The order of the low levels of Be₂H⁷⁺ (line, R = 1.5 bohr)

Two electrons move in the continuum around fixed nuclei: Be(1), Be(2) and H lie on a line in that order, with spacing R, where R = 1.5. In atomic units Ĥ = h₁ + h₂ + 1/r₁₂, with h = −∇²/2 − 4/r_Be(1) − 4/r_Be(2) − 1/r_H. Energies omit the nuclear repulsion, 4/1.5 + 16/1.5 + 4/3 ≈ 14.667. The point group is C∞v, of whose rotations about the z axis only multiples of 45° are used to sort the states. Levels are numbered 1¹Σ⁺, 2¹Σ⁺, … in each sector. How much of their order can be proved?

Bounds are rounded outwards (lower ones down, upper ones up). Gaps come from the printed numbers.

The states of h below −2.54 are counted by the eigenvalues above 1 of its Birman–Schwinger kernel. Expanding that in 1518 Sturmians, with a bound on the rest, shows that eigenvalue number 19 is at most 0.963, so there are only 18: 8×σ + 4×π + δ. Gaussian orbitals |i⟩ approximate those, and 2×π + 4×σ more allow for correlation. Bounds on their residuals prove h ≥ Σ eᵢ|i⟩⟨i| − 2.54(1 − P), where P projects on all 26. These are the main ones used below, with their radius about the centre of charge, their mean inverse distance from each kind of centre (which shows where they sit) and their e:

orbital | √⟨r²⟩ | ⟨1/r_Be(1)⟩ | ⟨1/r_Be(2)⟩ | ⟨1/r_H⟩ | e
1σ | 0.713 | 1.16 | 3.43 | 0.60 | −11.417
2σ | 1.02 | 3.50 | 1.25 | 0.39 | −10.961
3σ | 1.00 | 1.21 | 1.24 | 0.53 | −5.490
1π | 1.18 | 0.86 | 0.99 | 0.47 | −5.205
4σ | 1.6 | 0.50 | 1.13 | 0.99 | −4.721

Without repulsion a configuration has its bare energy, the sum of its e. A state with an electron outside P is only known to lie above −11.417 − 2.54 = −13.957, a ceiling on every bound from these orbitals. Bazley's projection restores part of the repulsion: by Cauchy–Schwarz, 1/r₁₂ is at least the operator that is (Q r₁₂ Q)⁻¹ on a set Q of configurations and 0 elsewhere, so that replacement lowers every level. Here Q holds all 676 products, and the true Ĥ in the same space gives upper bounds (8.8 s). Each gap is relative to the level's distance below the one-electron ion at −11.415.

level | leading configuration (uncertified) | its bare energy | lower | upper | gap
1¹Σ⁺ | (1σ)² 44% | −11.417 − 11.417 = −22.834 | −21.771 | −21.750 | 0.20%
1³Σ⁺ | 1σ 2σ over 99% | −11.417 − 10.961 = −22.378 | −21.693 | −21.680 | 0.13%
2¹Σ⁺ | (1σ)² 52% | −11.417 − 11.417 = −22.834 | −20.516 | −20.284 | 2.6%
3¹Σ⁺ | (2σ)² 81% | −10.961 − 10.961 = −21.922 | −19.918 | −19.668 | 3.0%
2³Σ⁺ | 1σ 3σ 98% | −11.417 − 5.490 = −16.907 | −15.970 | −15.940 | 0.66%
4¹Σ⁺ | 1σ 3σ 94% | −11.417 − 5.490 = −16.907 | −15.815 | −15.724 | 2.1%
1³Π | 1σ 1π 96% | −11.417 − 5.205 = −16.622 | −15.807 | −15.782 | 0.57%
1¹Π | 1σ 1π 94% | −11.417 − 5.205 = −16.622 | −15.743 | −15.701 | 0.98%
3³Σ⁺ | 2σ 3σ 77% | −10.961 − 5.490 = −16.451 | −15.588 | −15.559 | 0.70%
5¹Σ⁺ | 2σ 3σ 41% | −10.961 − 5.490 = −16.451 | −15.492 | −15.443 | 1.2%
2³Π | 2σ 1π 93% | −10.961 − 5.205 = −16.166 | −15.411 | −15.385 | 0.65%
4³Σ⁺ | 1σ 4σ 69% | −11.417 − 4.721 = −16.138 | −15.409 | −15.388 | 0.53%
2¹Π | 2σ 1π 89% | −10.961 − 5.205 = −16.166 | −15.404 | −15.375 | 0.73%

The same calculation puts every other level at −15.317 or above, so exactly 5·1 + 2·2 + 4·3 + 2·6 = 33 states lie lower, counting each level's spin and spatial degeneracy. The proved order is 1¹Σ⁺ < 1³Σ⁺ < 2¹Σ⁺ < 3¹Σ⁺ < 2³Σ⁺ < {4¹Σ⁺, 1³Π, 1¹Π} < 3³Σ⁺ < 5¹Σ⁺ < {2³Π, 4³Σ⁺, 2¹Π}, with chains of overlapping enclosures in braces. Within braces, 1³Π lies below 1¹Π. Repulsion puts 1³Σ⁺ below 2¹Σ⁺, although 1σ 2σ starts 0.456 above (1σ)².

Separate Temple–Lehmann bounds with correlated Gaussians narrow 1¹Σ⁺ to [−21.751924, −21.751890], 1³Σ⁺ to [−21.6811304, −21.6811154], 2¹Σ⁺ to [−20.299861, −20.299799], 3¹Σ⁺ to [−19.684449, −19.684371] and 1³Π to [−15.79292, −15.78643].

Where one configuration makes up at least half of both a triplet and a singlet of the same symmetry, the best of these enclosures test Hund's rule. The means are those of the pure configuration in each spin:

configuration | levels | ⟨r₁₂⟩ | ⟨1/r₁₂⟩ | singlet − triplet | lower level
1σ 3σ | 2³Σ⁺, 4¹Σ⁺ | 1.18, 1.11 | 1.00, 1.26 | [0.125, 0.246] | triplet
1σ 1π | 1³Π, 1¹Π | 1.33, 1.26 | 0.889, 1.02 | [0.04343, 0.09192] | triplet
2σ 1π | 2³Π, 2¹Π | 1.42, 1.40 | 0.834, 0.905 | [−0.019, 0.036] | undecided